Branching on symmetry in a 2-RDM bound: 6 electrons in 6 orbitals of the cation [CH2+]Cl with its C–Cl bond stretched to 2.40 Å

The cation CH₂Cl⁺ (SMILES [CH2+]Cl), with its C–Cl bond stretched from 1.57 to 2.40 Å. Bond lengths in Å: C–H3, C–H4 1.10. We keep 6 electrons in 6 localized RHF/def2-SVP orbitals, and freeze the other 18. Filled in the mean field: 1 = σ(C–H3), 2 = σ(C–H4), 3 = p(Cl). Empty: 4 = p(C), 5 = σ*(C–H3), 6 = σ*(C–H4).

H = Σ h_pq E_pq + ½ Σ (pq|rs)(E_pq E_rs − δ_qr E_ps), where E_pq = a_p†a_q + b_p†b_q, and a and b annihilate up and down electrons. Our bounds are for this finite model, defined by these rounded integrals, with h_pq = h_qp, (pq|rs) = (qp|rs) = (rs|pq) and all others zero. Repulsion integrals under 3 were replaced by their mean field. All energies are in millihartree.
h11 = −3000, h22 = −3000, h33 = −2008, h44 = −2628, h55 = −2027, h66 = −2027, h12 = −145, h15 = −241, h16 = −20, h25 = −20, h26 = −241, h34 = −71, h56 = −2
(11|11) = 730, (11|22) = 416, (11|33) = 188, (11|44) = 515, (11|55) = 642, (11|66) = 402, (22|22) = 730, (22|33) = 188, (22|44) = 515, (22|55) = 402, (22|66) = 642, (33|33) = 536, (33|44) = 215, (33|55) = 181, (33|66) = 181, (44|44) = 605, (44|55) = 469, (44|66) = 469, (55|55) = 637, (55|66) = 382, (66|66) = 637
(12|12) = 12, (14|14) = 50, (15|15) = 148, (16|16) = 19, (24|24) = 50, (25|25) = 19, (26|26) = 148, (34|34) = 7, (45|45) = 26, (46|46) = 26, (56|56) = 16
(11|12) = 10, (11|15) = 26, (11|16) = −12, (11|25) = 29, (11|26) = 94, (11|34) = 29, (11|56) = −4, (22|12) = 10, (22|15) = 94, (22|16) = 29, (22|25) = −12, (22|26) = 26, (22|34) = 29, (22|56) = −4, (33|12) = −3, (33|15) = 19, (33|16) = −8, (33|25) = −8, (33|26) = 19, (33|34) = −36, (33|56) = −8, (44|12) = 16, (44|15) = 115, (44|26) = 115, (44|34) = 35, (44|56) = −12, (55|12) = 4, (55|15) = −26, (55|16) = −9, (55|25) = 24, (55|26) = 88, (55|34) = 25, (55|56) = −4, (66|12) = 4, (66|15) = 88, (66|16) = 24, (66|25) = −9, (66|26) = −26, (66|34) = 25, (66|56) = −4
(12|15) = 10, (12|16) = 11, (12|25) = 11, (12|26) = 10, (12|56) = 9, (13|14) = 4, (14|24) = 27, (14|45) = 32, (14|46) = 16, (15|25) = −10, (15|26) = 37, (15|34) = 8, (15|56) = −10, (16|25) = 9, (16|26) = −10, (16|56) = 14, (23|24) = 4, (24|45) = 16, (24|46) = 32, (25|56) = 14, (26|34) = 8, (26|56) = −10, (45|46) = 11

We want a narrow window on the energy E of the lowest singlet. Does symmetry help more than further positivity conditions? The variational 2-RDM (two-electron reduced density matrix) lower bound, or bootstrap, is a semidefinite program. Its unknowns are the one- and two-body moments (expectation values), and it minimizes ⟨H⟩ under conditions that the true state meets. The moments that it finds, the minimizer, need not be those of any state. They can be taken real, and averaged over spin rotations and the changes of orbitals' signs that leave H unchanged. We start with the sum rules ⟨N⟩ = 6, ⟨E_pq N⟩ = 6⟨E_pq⟩ and ⟨S²⟩ = 0, and with ⟨O†O⟩ ≥ 0 for every O that removes two electrons (the P condition), adds two (Q) or moves one (G). Our plan from the start is to branch on a symmetry. In the first step we compare that with some cheap conditions, and then we set a target for the gap. At each later step we try further conditions, going on to larger ones, up to a limit, if none gains much. We shortlist them by their results, and from that list keep the cheapest that meets the target, or else the cheapest that gains at least two thirds as much as the best.

For orbital 1, say, α1 = a1†a1, β1 = b1†b1, α1′ = 1 − α1, n1 = E11, m1 = 2 − n1, S1 is its spin, and z1, s1 and d1 project on zero, single and double occupation. A configuration lists the number of electrons in each orbital. The upper bound comes from a trial state, here the lowest singlet eigenvector, at −10909.020. Its main configurations, with their weights rounded down, are 222000 98.0%, 022020 0.68%, 202002 0.68%, 202200 0.15%, 022200 0.15%, 112200 0.10%. Numbers are computed in floating point unless they are called proved. Proved bounds are rounded outwards. Unproved energies and gains can be off by 1 in their last digit, as we round them so that they add up. Working uses the printed numbers, an expectation value given without working uses the unrounded moments, and a 0 may be a small number rounded.

Step 1. P, Q and G give −10911.630, which leaves a gap of 2.610. We show a few of the moments, rounded, in units of 10⁻⁴. We mostly pick ones that differ a lot from the trial state's, or that a test below depends on.
moment | meaning | trial state | minimizer
m3 | holes in p(Cl) | 4 | 52
m1m2 | holes in σ(C–H3) times holes in σ(C–H4) | 29 | 147
m1n4 | holes in σ(C–H3) times electrons in p(C) | 85 | 197
m1n5 | holes in σ(C–H3) times electrons in σ*(C–H3) | 293 | 333
n4n5 | electrons in p(C) times electrons in σ*(C–H3) | 3 | 87
E51² | a pair from σ(C–H3) to σ*(C–H3) | −1655 | −1728
E62² | a pair from σ(C–H4) to σ*(C–H4) | −1655 | −1728
Against the trial state, the minimizer changes the terms of H that move no electrons by +3.61. Among the others, it saves most on moving a pair from σ(C–H3) to σ*(C–H3) (−1.08), then a pair from σ(C–H4) to σ*(C–H4) (−1.08), then two electrons from σ(C–H3) and σ(C–H4) to p(C) (−1.03).
With K = n4 + n5 + n6 electrons excited, ⟨K(K − 1)⟩/⟨K⟩ would be 1 for double excitations alone. It is 1.02 in the trial state and 1.88 in the minimizer, whose excitations come in larger bunches.

To find the numbered tests, we scan thousands of simple inequalities at the minimizer, and pick a few that it breaks, favouring short ones with a large estimated gain.

(1) An odd number of electrons in σ(C–H3), p(C) and σ*(C–H3) leaves a net spin. With Y = m1 − n4 − n5 + 1 and T = S1 − S4 + S5, Y + 2Tz is odd, so its square is at least 1, and averaging over rotations gives 3Y² + 4T² ≥ 3.
⟨Y²⟩ = ⟨1 + 3 m1 − n4 − n5 + 2 z1 + 2 d4 + 2 d5 − 2 m1n4 − 2 m1n5 + 2 n4n5⟩ = 10000 + 3(212) − 132 − 172 + 2(97) + 2(64) + 2(80) − 2(197) − 2(333) + 2(87) = 9928
⟨T²⟩ = ⟨¾ s1 + ¾ s4 + ¾ s5 − 2 S1·S4 + 2 S1·S5 − 2 S4·S5⟩ = ¾(19) + ¾(4) + ¾(12) − 2(1) + 2(−6) − 2(1) = 10.25
⟨3Y² + 4T² − 3⟩ = 3(9928) + 4(10.25) − 30000 = −175, which is impossible. The trial state gives 56.

Erdahl's T1 condition is ⟨O†O + OO†⟩ ≥ 0 for any sum O of products of three annihilators. The three-body terms cancel. T2 is like T1, but for products of a creator followed by two annihilators. Three sets in braces give the orbitals for each of O's three factors. Doublet or quartet limits O to that spin. We can ask that a few orbitals have a positive reduced density matrix, with only the electron numbers and spins that the other orbitals can complete. Its higher moments are new unknowns, shared with any other condition on those orbitals.
A condition's cost is its number of Lagrange multipliers: one for an equation or inequality, and r(r + 1)/2 for each spin block with r rows, which makes 2034 for P, Q and G. Its least eigenvalue is that of its matrix at the current minimizer, in the moments' units, with a row for each distinct product of operators. Its gain is the rise in the bound when we add it and solve again. A density matrix has a row for each allowed state. Higher moments are chosen to make the least eigenvalue as large as possible, even where kept conditions share them.
To search for good orbitals for a type of condition, we estimate the gains of many choices, solve with up to three of the most promising, and list the best. Other candidates may just take the orbitals of a numbered test. In all we solve with 10 conditions, and list 5.
condition | cost | least eigenvalue | gain
density matrix of {1,4,5} | 105 | −1.6 | 0.297
density matrix of {1,2,6} | 105 | −2.6 | 1.008
T2 on {1,2}†{1,2}{5,6} | 172 | −21 | 0.869
T1 on {5,6}{1,2,4}{1,2,4} | 192 | −18 | 1.311
quartet T1 | 210 | −11 | 0.461

Now consider symmetry. Every term of H changes the number of electrons in {3,4} by an even amount, so an eigenstate can be taken to have a definite parity there, which is that of the number of singly occupied orbitals.
{3,4} is even in the trial state, which requires −s3 + s4 = 0. The minimizer has ⟨−s3 + s4⟩ = −50 + 4 = −46, which shows that it mixes in the other parity.

We can add the density matrix of such a set with both parities, or branch: solve once with only its even states and once with only its odd ones, and take the lower of the two bounds.
orbitals | both parities | even | odd | gain
{3,4} | −10911.614 | −10911.158 | −10672.043 | 0.472
As planned, we branch on {3,4}, which gains less than the best of the conditions above, even though we put a low cap on their cost. The density matrix with both parities already gives 0.016 of that gain. Adding all of T1 instead would gain 2.187 at a cost of 2695. The odd branch is already above the trial state, so only the even one needs more work, and its gap is 2.138. We set a target of 0.3. From now on, a density matrix keeps only the states that can occur in that branch.

Step 2. The unit is now 10⁻⁵.
moment | meaning | trial state | minimizer
m1m2 | holes in σ(C–H3) times holes in σ(C–H4) | 287 | 1622
m1n5 | holes in σ(C–H3) times electrons in σ*(C–H3) | 2930 | 3253
n4n5 | electrons in p(C) times electrons in σ*(C–H3) | 26 | 894
E21 | an electron from σ(C–H3) to σ(C–H4) | 63 | 311
E41E42 | electrons from σ(C–H3) to p(C) and from σ(C–H4) to p(C) | −4506 | −6218
⟨K(K − 1)⟩/⟨K⟩ is 1.71, against 1.02 in the trial state.

The negative eigenvalues of the whole T1 matrix, over spin orbitals, add up to −3987 in those units, with most weight on products of the orbitals 145 (9%), 246 (9%), 114 (9%) and 224 (9%). Those of T2 add up to −21779, led by 1†26 (4%), 2†15 (4%), 5†14 (4%) and 6†24 (4%).

(2) This tests the amplitude for moving a pair from σ(C–H3) to σ(C–H4) with the T2 operators u = E25a1, v = E12a5 and w = E15a2, writing (u,v) for ⟨u†v + vu†⟩.
(u,u) = ⟨m1 − ½ m1m2 − ½ m1n5 + ½ m2n5 − 2 S2·S5⟩ = 2252 − ½(1622) − ½(3253) + ½(751) − 2(41) = 108
(v,v) = ⟨m2 − ½ m1m2 + ½ m1n5 − ½ m2n5 − 2 S1·S2⟩ = 2252 − ½(1622) + ½(3253) − ½(751) − 2(−125) = 2942
(w,w) = ⟨m2 − ½ m1m2 + ½ m1n5 − ½ m2n5 − 2 S1·S5⟩ = 2252 − ½(1622) + ½(3253) − ½(751) − 2(−55) = 2802
(u,v) = ⟨−½ E21²⟩ = −½(750) = −375
(u,w) = ⟨−½ E21²⟩ = −½(750) = −375
(v,w) = ⟨−½ m2 + ¼ m1m2 − ¼ m1n5 + ¼ m2n5 + S1·S2 + S1·S5 − S2·S5⟩ = −½(2252) + ¼(1622) − ¼(3253) + ¼(751) + (−125) + (−55) − 41 = −1567
For O = 4u + v + w, (O,O) = 16(108) + 2942 + 2802 + 8(−375) + 8(−375) + 2(−1567) = −1662, which is impossible. The trial state gives 5436.

(3) This tests the amplitude for moving an electron from σ(C–H3) to σ(C–H4) with the T2 operators u = b1†a1a2 and v = b2†a1a2.
(u,u) = ⟨α1β1′α2 + α1′β1α2′⟩ = ⟨½ m1 − z1 + ⅔ S1·S2⟩ = ½(2252) − 941 + ⅔(−125) ≈ 102
(v,v) = ⟨α1α2β2′ + α1′α2′β2⟩ = ⟨½ m2 − z2 + ⅔ S1·S2⟩ = ½(2252) − 941 + ⅔(−125) ≈ 102
(u,v) = ⟨−b2†b1 + b2†b1α1′ + b2†b1α2′⟩ = ⟨−½ E21 + ½ m2E21 + ½ E21m1⟩ = −½(311) + ½(−4) + ½(−4) = −159.5
For O = u + v, (O,O) = 102 + 102 + 2(−159.5) = −115, which is impossible. The trial state gives 56. Mixing in 115/171 ≈ 67% of the trial state would repair it, so alone it can close at most that much of the gap.

T2′ extends T2 by letting each of its two squares add its own single annihilators, on any of the same orbitals, to O. Braces limit O to some orbitals.
We solve with 17 conditions, and list 9.
condition | cost | least eigenvalue | gain
(3) alone | 1 | – | 0.106
(3) with any coefficients | 3 | −57 | 0.106
density matrix of {1,2} | 15 | −14 | 0.106
T2 on {1,2} | 39 | −57 | 0.106
quartet T2 on {1,2}†{1,5,6}{2,5,6} | 78 | −163 | 0.740
density matrix of {1,2,5} | 105 | −24 | 0.746
doublet T1 on {4,6}{1,2,4}{1,2,6} | 171 | −268 | 0.340
T1 on {5,6}{1,2,4}{1,2,4} | 192 | −102 | 0.898
T2′ on {1,2,5}†{5}{1,2} | 192 | −157 | 0.277
We keep quartet T2 on {1,2}†{1,5,6}{2,5,6}, and the gap falls to 1.398.

Step 3.
moment | meaning | trial state | minimizer
d6 | σ*(C–H4) doubly occupied | 725 | 770
m3 | holes in p(Cl) | 37 | 369
m1m2 | holes in σ(C–H3) times holes in σ(C–H4) | 287 | 1188
S1·S6 | spin correlation of σ(C–H3) and σ*(C–H4) | 17 | 64
E21 | an electron from σ(C–H3) to σ(C–H4) | 63 | 289
⟨K(K − 1)⟩/⟨K⟩ is 1.71, against 1.02 in the trial state.

The negative eigenvalues of T1 add up to −4230, led by 145 (9%), 246 (9%), 125 (7%) and 126 (7%). Those of T2 add up to −18507, led by 1†35 (3%), 2†36 (3%), 4†15 (3%) and 4†26 (3%).

(4) W = S5·S6 − 3 S1·S6 vanishes unless σ*(C–H4) has an unpaired electron. If only orbital 5 has one too, W ≥ −¾, and if only 1 has, W ≥ −¾. If both have, W is −½ in the quartet and ½ ± ½√13 in the doublets. So, rounding down, W ≥ −(11/8) s6.
⟨(11/8) s6 + S5·S6 − 3 S1·S6⟩ = (11/8)(130) + (−85) − 3(64) ≈ −98, which is impossible. The trial state gives 56. So alone it can close at most 98/154 ≈ 64% of the gap.

We solve with 17 conditions, and list 8.
condition | cost | least eigenvalue | gain
(4) alone | 1 | – | 0.005
T1 on {1,4,5} | 37 | −52 | 0.071
T2 on {1,6} | 39 | −22 | 0.001
quartet T2 on {1,2,5,6}†{1,6}{2,6} | 78 | −52 | 0.143
(4) for every choice of orbitals | 120 | – | 0.013
T1 on {5,6}{1,2,4}{1,2,4} | 192 | −167 | 0.564
T2′ on {1,5,6}†{5}{1,2,5} | 297 | −72 | 0.093
density matrix of {1,2,5,6} | 440 | −23 | 1.143
We keep the density matrix of {1,2,5,6}, and the gap falls to 0.255.

That meets the target. Without branching, the same additions and the density matrix of {3,4} with both parities would leave 0.267. For comparison, the even branch would leave 0.401 with all of T1 at a cost of 2695, or 0.019 with all of T2′ at a cost of 30201.

For the conditions that we kept, the Lagrange multipliers write H as a constant plus terms with nonnegative expectation values (a sum-of-squares certificate, too long to print). Rounding them and the trial state, checking in exact arithmetic and rounding the result outwards proves that the odd branch is at least −10672.044, and that −10909.275 ≤ E ≤ −10909.019.
Evaluating the certificate in the trial state shows where the remaining gap is, rounded so as to add up: 0.010 in P, 0.090 in Q, 0.097 in G and 0.058 in the density matrix of {1,2,5,6}. The other conditions have under 0.001 each.